Euler–Rayleigh sums for a confined well on the line

(a) A particle on the line is kept in |x| < 1, with ∂ψ/∂n = −4ψ at |x| = 1. It has H = p² − λv, with ħ = 1 and v = (1 − 2|x|)². Enclose the coupling λ₁ above which it has a negative level. Also bound the next such coupling λ₂ with the same symmetry.
(b) Enclose the coupling λ₁ above which it has a negative level among odd states. The rest is as in (a).

Bounds are rounded outwards (lower ones down, upper ones up). Gaps and percentages come from the rounded numbers as printed.

(a) The lowest state f is even, so work on 0 < x < 1. The wall sets f′(1) = −4f(1). The regular solution of −f″ = λvf is Σ(−λ)ᵏfₖ, with f₀ = 1, and each xⁿ in vfₖ puts xⁿ⁺²/((n + 1)(n + 2)) into fₖ₊₁. With cₖ = fₖ(1) + fₖ′(1)/4, Σ(−λ)ᵏcₖ is entire of order ½ and equals Π(1 − λ/λⱼ). Newton's identities give sₖ = Σλⱼ⁻ᵏ, and sₖ^(−1/k) < λ₁ < sₖ₋₁/sₖ.

Order 1:
  f₁ = x²/2 − 2x³/3 + x⁴/3
  c₁ = 3/4 − 7/6 + 2/3 = 1/4
  s₁ = c₁ = 1/4
so λ₁ ≥ 4.

Order 2:
  f₂ = x⁴/24 − 2x⁵/15 + x⁶/6 − 2x⁷/21 + x⁸/42
  c₂ = 1/12 − 3/10 + 5/12 − 11/42 + 1/14 = 1/105
  s₂ = c₁s₁ − 2c₂ = 1/16 − 2/105 = 73/1680
so λ₁ ≥ 4.797 and λ₁ ≤ 5.754.

Order 3:
  f₃ = x⁶/720 − x⁷/140 + 13x⁸/840 − 17x⁹/945 + x¹⁰/84 − x¹¹/231 + x¹²/1386
  c₃ = 1/288 − 11/560 + 13/280 − 221/3780 + 1/24 − 5/308 + 2/693 = 37/332640
  s₃ = c₁s₂ − c₂s₁ + 3c₃ = 73/6720 − 1/420 + 37/110880 = 391/44352
so λ₁ ≥ 4.8407 and λ₁ ≤ 4.929.

Order 4:
  f₄ = x⁸/40320 − x⁹/5670 + 5x¹⁰/9072 − 41x¹¹/41580 + 551x¹²/498960 − 46x¹³/57915 + x¹⁴/2772 − x¹⁵/10395 + x¹⁶/83160
  c₄ = 1/13440 − 13/22680 + 5/2592 − 41/11088 + 551/124740 − 391/115830 + 1/616 − 19/41580 + 1/16632 = 1/1572480
  s₄ = c₁s₃ − c₂s₂ + c₃s₁ − 4c₄ = 391/177408 − 73/176400 + 37/1330560 − 1/393120 = 2198093/1210809600
so λ₁ ≥ 4.84459 and λ₁ ≤ 4.85617.

So 4.84459 ≤ λ₁ ≤ 4.85617, a gap of 0.24% of λ₁ itself. Numerically (uncertified) λ₁ ≈ 4.845038. On the same scale the lower bounds 4.00000, 4.79700, 4.84070 and 4.84459 miss it by 17%, 0.99%, 0.090% and 0.0092%, and the upper bounds 5.75400, 4.92900 and 4.85617 by 19%, 1.7% and 0.23%.

Removing the first term from s₂, which works best, gives λ₂ ≥ (73/1680 − 1/4.85617²)^(−1/2) ≥ 30.8, against about 35.0 (uncertified).

(b) Writing ψ = xf(|x|) makes f a radial function in 3 dimensions, with ∇²f = f″ + 2f′/x and weight x². Below, x stands for |x|. The wall sets f′(1) = −5f(1). The regular solution of −∇²f = λvf is Σ(−λ)ᵏfₖ, with f₀ = 1, and each xⁿ in vfₖ puts xⁿ⁺²/((n + 2)(n + 3)) into fₖ₊₁. With cₖ = fₖ(1) + fₖ′(1)/5, Σ(−λ)ᵏcₖ is entire of order ½ and equals Π(1 − λ/λⱼ).

Order 1:
  f₁ = x²/6 − x³/3 + x⁴/5
  c₁ = 7/30 − 8/15 + 9/25 = 3/50
  s₁ = c₁ = 3/50
so λ₁ ≥ 16.6.

Order 2:
  f₂ = x⁴/120 − x⁵/30 + 11x⁶/210 − 4x⁷/105 + x⁸/90
  c₂ = 3/200 − 1/15 + 121/1050 − 16/175 + 13/450 = 13/12600
  s₂ = c₁s₁ − 2c₂ = 9/2500 − 13/6300 = 121/78750
so λ₁ ≥ 25.5 and λ₁ ≤ 39.1.

Order 3:
  f₃ = x⁶/5040 − x⁷/840 + 23x⁸/7560 − 4x⁹/945 + 47x¹⁰/13860 − 31x¹¹/20790 + x¹²/3510
  c₃ = 11/25200 − 1/350 + 299/37800 − 8/675 + 47/4620 − 248/51975 + 17/17550 = 17/2162160
  s₃ = c₁s₂ − c₂s₁ + 3c₃ = 121/1312500 − 13/210000 + 17/720720 = 15167/281531250
so λ₁ ≥ 26.47 and λ₁ ≤ 28.53.

So 26.47 ≤ λ₁ ≤ 28.53, a gap of 7.7% of λ₁ itself. Numerically (uncertified) λ₁ ≈ 26.682. On the same scale the lower bounds 16.60, 25.50 and 26.47 miss it by 38%, 4.4% and 0.79%, and the upper bounds 39.10 and 28.53 by 47% and 6.9%.

Removing the first term from s₂, which works best, gives λ₂ ≥ (121/78750 − 1/28.53²)^(−1/2) ≥ 56.9, against about 95.0 (uncertified).